A donor in a parabolic wire and a transverse magnetic field

The confinement has ω_x = 0.5 and ω_z = 0.5, and B = 0.5 lies along z. In effective atomic units and without spin, H = ½(p + A)² + 0.125x² + 0.125z² − 1/r, with A = (0, ½x, 0). Enclose E, the lowest level with odd parity under (x, y) → (−x, −y) and even parity under z → −z, in the 3D continuum.

Bounds, including intermediate ones, are rounded outwards (lower ones down, upper ones up). Gaps and percentages come from the printed numbers.

Expanded, H = H₀ − 1/r with H₀ = ½p² + 0.25x² + 0.125z² + ½x p_y. Its normal modes have Ω⁴ − 0.5Ω² = 0, or Ω = 0 and 0.7071; Ω = 0.5 along z. So its spectrum in the sector starts at E₀ ≈ 0.6036.

By the diamagnetic inequality, 0.42(p + A)² − 1/r ≥ −0.5/0.84. The rest of H is at least 0.2077, so E ≥ −0.3876. Giving 0.245p² to the attraction puts its level n = 2 at −0.125/0.49. Then H₀ − 0.245p² has Ω⁴ − 0.255Ω² = 0, or Ω = 0 and 0.5050; Ω = 0.3571 along z, so it's at least 0.4310. Together, E ≥ 0.1758. From above, the trial function r e^(−λr) with nℓ, m = 2p, −1 has ⟨H⟩ = 0.5λ² − 0.5λ − 0.25 + 0.9375/λ², and λ = 1.3 gives E ≤ 0.4998.

To prove E ≥ ε, show that H − ε has no negative eigenvalue. For a share t of the kinetic energy, write H − ε = [t(p² + λ²)/2 − 1/r] + W. The bracket is diagonal in the Sturmians, which are Coulomb functions with the common exponent λ and ⟨1/r⟩ = 1. Its entries are tλn − 1, with n = radial nodes + ℓ + 1, so only the first few are negative. If W ≥ 0, then W ≥ WP(PWP)⁻¹PW for any projector P (Aronszajn), and with P on a few Sturmians that leaves a finite matrix.

Now P takes all Sturmians with n ≤ N. The upper bound is Rayleigh–Ritz's in the same shells, with its own λ, and both are checked in interval arithmetic.
N | functions | λ | t | lower | upper | gap/binding | seconds, given λ
2 | 2 | 1.4 | 0.314 | 0.192 | 0.42 | 0.64 | 0.02
3 | 4 | 0.95 | 0.48 | 0.215 | 0.35 | 0.38 | 0.01
4 | 10 | 0.95 | 0.47 | 0.227 | 0.281 | 0.15 | 0.02
6 | 28 | 0.95 | 0.46 | 0.2357 | 0.2527 | 0.047 | 0.02
8 | 60 | 0.95 | 0.455 | 0.2399 | 0.2469 | 0.020 | 0.05
11 | 140 | 0.95 | 0.45 | 0.2425 | 0.24505 | 0.0071 | 0.08
15 | 336 | 2 | 0.155 | 0.24449 | 0.244660 | 4.7e-4 | 0.8
17 | 480 | 2 | 0.15 | 0.244572 | 0.244640 | 1.9e-4 | 0.9
With E₀ ≈ 0.6035534, the binding energy obeys 0.358913 ≤ E₀ − E ≤ 0.358982, and relative gaps use its lower end. The earlier lower bounds fall short of the best upper one by 176% (diamagnetic inequality) and 19% (shared kinetic energy). For a host like CdTe (mass 0.1, permittivity 10) the energy unit is 27.2 meV, so this level lies about 9.76 meV below E₀ at 11.8 T.

Keeping only the lowest angular momenta, at N = 11 and the same λ, with t searched afresh:
max ℓ | its weight in ψ at N = 17 (uncertified) | lower | upper
1 | 0.9309 | 0.224 | 0.314
3 | 0.0573 | 0.2382 | 0.263
5 | 0.0096 | 0.2421 | 0.2497
7 | 0.0018 | 0.2427 | 0.2461

The best Ritz function's moments (uncertified), with the first trial's in brackets, are ⟨1/r⟩ ≈ 0.512 (0.650), ⟨x²⟩ ≈ 1.01 (1.78), ⟨y²⟩ ≈ 4.46 (1.78), ⟨z²⟩ ≈ 0.845 (0.888) and ⟨L_z⟩ ≈ −0.355 (−1.00).

Other levels, bounded the same way:
sector | level | lower | upper | level − E ≥ | ≤
even m, even in z | 1 | −0.29439 | −0.29438 | −0.53903 | −0.53895
even m, odd in z | 1 | 0.60766 | 0.60769 | 0.36302 | 0.36312
odd m, odd in z | 1 | 0.82863 | 0.82949 | 0.58399 | 0.58492

Varying a factor on the confining frequencies:
factor | E₀ | binding at least | at most
0.3 | 0.3360 | 0.38257 | 0.38271
0.7 | 0.4802 | 0.37136 | 0.37144
1 | 0.6036 | 0.35891 | 0.35899
1.4 | 0.7801 | 0.34769 | 0.34832